Quantum Max Cut on a graph with 7 vertices and 13 edges

On 7 qubits, hᵢⱼ = (1 − SWAPᵢⱼ)/2 projects on a singlet. Bound the top eigenvalue λ of Σ hᵢⱼ over the 13 edges 1–2, 1–4, 1–6, 2–3, 2–5, 3–4, 3–5, 3–6, 3–7, 4–5, 5–6, 5–7, 6–7.

Bounds are rounded outwards (lower ones down, upper ones up). Percentages come from the printed bounds, and the share of λ that the matching achieves is rounded down.

Any state's score bounds λ from below. A maximum cut, {1,3,5} | {2,4,6,7}, misses 3–5, 6–7, and scores 11/2 as a product state. Singlets on the matching 1–6, 2–5, 3–7 leave 1/4 on the other edges, and score 3 + 10/4 = 5.5.

From above, a star of d edges has Σh ≤ (d+1)/2, so the positive parts of 2⟨h⟩ − 1 form a fractional matching. Its dual, yᵢ + yⱼ ≥ 1 with y = 1/2 on every vertex, gives λ ≤ (13 + 3.5)/2 = 8.25.

Squares of Hermitian operators are nonnegative, and expand by h² = h and {hᵢⱼ, hᵢₖ} = (hᵢⱼ + hᵢₖ − hⱼₖ)/2. Images are under the 4 symmetries generated by (3 5) and (2 4).
  (9 − 4(h₁₂ + h₁₄) − 5h₁₆)² = 81 − 38(h₁₂ + h₁₄) − 45h₁₆ − 8h₂₄ − 10(h₂₆ + h₄₆), weight 7
  (2 − (h₁₂ + h₂₃ + h₂₅))² = 4 − 2(h₁₂ + h₂₃ + h₂₅) − 0.5(h₁₃ + h₁₅ + h₃₅), weight 27, 2 images
  (6 − 3(h₂₃ + h₃₄) − 4h₃₅ − 2(h₃₆ + h₃₇))² = 36 − 10.5(h₂₃ + h₃₄) − 12h₃₅ − 8(h₃₆ + h₃₇) − 4.5h₂₄ − 6(h₂₅ + h₄₅) − 3(h₂₆ + h₂₇ + h₄₆ + h₄₇) − 4(h₅₆ + h₅₇) − 2h₆₇, weight 16, 2 images
  (3 − 2(h₃₆ + h₃₇ + h₆₇))² = 9 − 6(h₃₆ + h₃₇ + h₆₇), weight 21, 2 images
The weighted sum is ≥ 0, with constant 7×81 + 2×27×4 + 2×16×36 + 2×21×9 = 2313. Dropping non-edges, each coefficient of −h should reach 318:
  1–2, 1–4: 7×38 + 27×2 = 320
  1–6: 7×45 = 315, short by 3
  2–3, 2–5, 3–4, 4–5: 27×2 + 16×10.5 + 16×6 = 318
  3–5: 2×27×0.5 + 2×16×12 = 411
  3–6, 5–6: 16×8 + 16×4 + 21×6 = 318
  3–7, 5–7: 16×8 + 16×4 + 21×6 = 318
  6–7: 2×16×2 + 2×21×6 = 316, short by 2
Since h ≤ 1, λ ≤ (2313 + 5)/318 < 7.2894.

Diagonalization certifies 6.98390 ≤ λ ≤ 6.98391. Measured from the lower end, the stars are 18% off and these squares 4.4%. At level k of a hierarchy, a semidefinite program finds the best sum of squares of degree-k polynomials in Paulis or swaps:
  Pauli level 1 (12 moments): λ ≤ 10.0001, 43% off
  swap level 1 (53 moments): λ ≤ 6.9943, 0.15% off
  Pauli level 2 (53 moments): λ ≤ 6.98435, 0.0064% off
  swap level 2 (89 moments, 0.4 s): λ ≤ 6.98391, <0.001% off

Uncertified ⟨h⟩ at swap level 1 (in brackets, the top eigenstate), for one edge of each symmetry class: 0.65 (0.64) on 1–2, 0.68 (0.71) on 1–6, 0.64 (0.63) on 2–3, 0.001 (0.00) on 3–5, 0.58 (0.62) on 3–6, 0.56 (0.60) on 3–7, 0.16 (0.06) on 6–7. The relaxation puts 7.572 on the 21 pairs within {1…7}, where a total spin ≥ 1/2 allows (7 − 1)(7 + 3)/8 = 7.5. That constraint alone gives 6.9853, closing 87% of the gap.

Total spin 7/2 scores 0. For each lower total spin S, the top eigenvalue, and its bound from swap level 1 with ⟨hS²⟩ = S(S+1)⟨h⟩ imposed:
  S = 5/2, irrep [6,1], dimension 7 − 1 = 6: x/2 ≈ 3.321, where x⁴ − 17x³ + 103x² − 263x + 238 = 0; bound 3.321
  S = 3/2, irrep [5,2], dimension 21 − 7 = 14: 5.642; bound 5.646
  S = 1/2, irrep [4,3], dimension 35 − 21 = 14: 6.984; bound 6.985
Only S = 1/2 has a bound reaching λ.

By the printed squares alone, the matching achieves 5.5/7.2894 ≥ 75.4% of λ.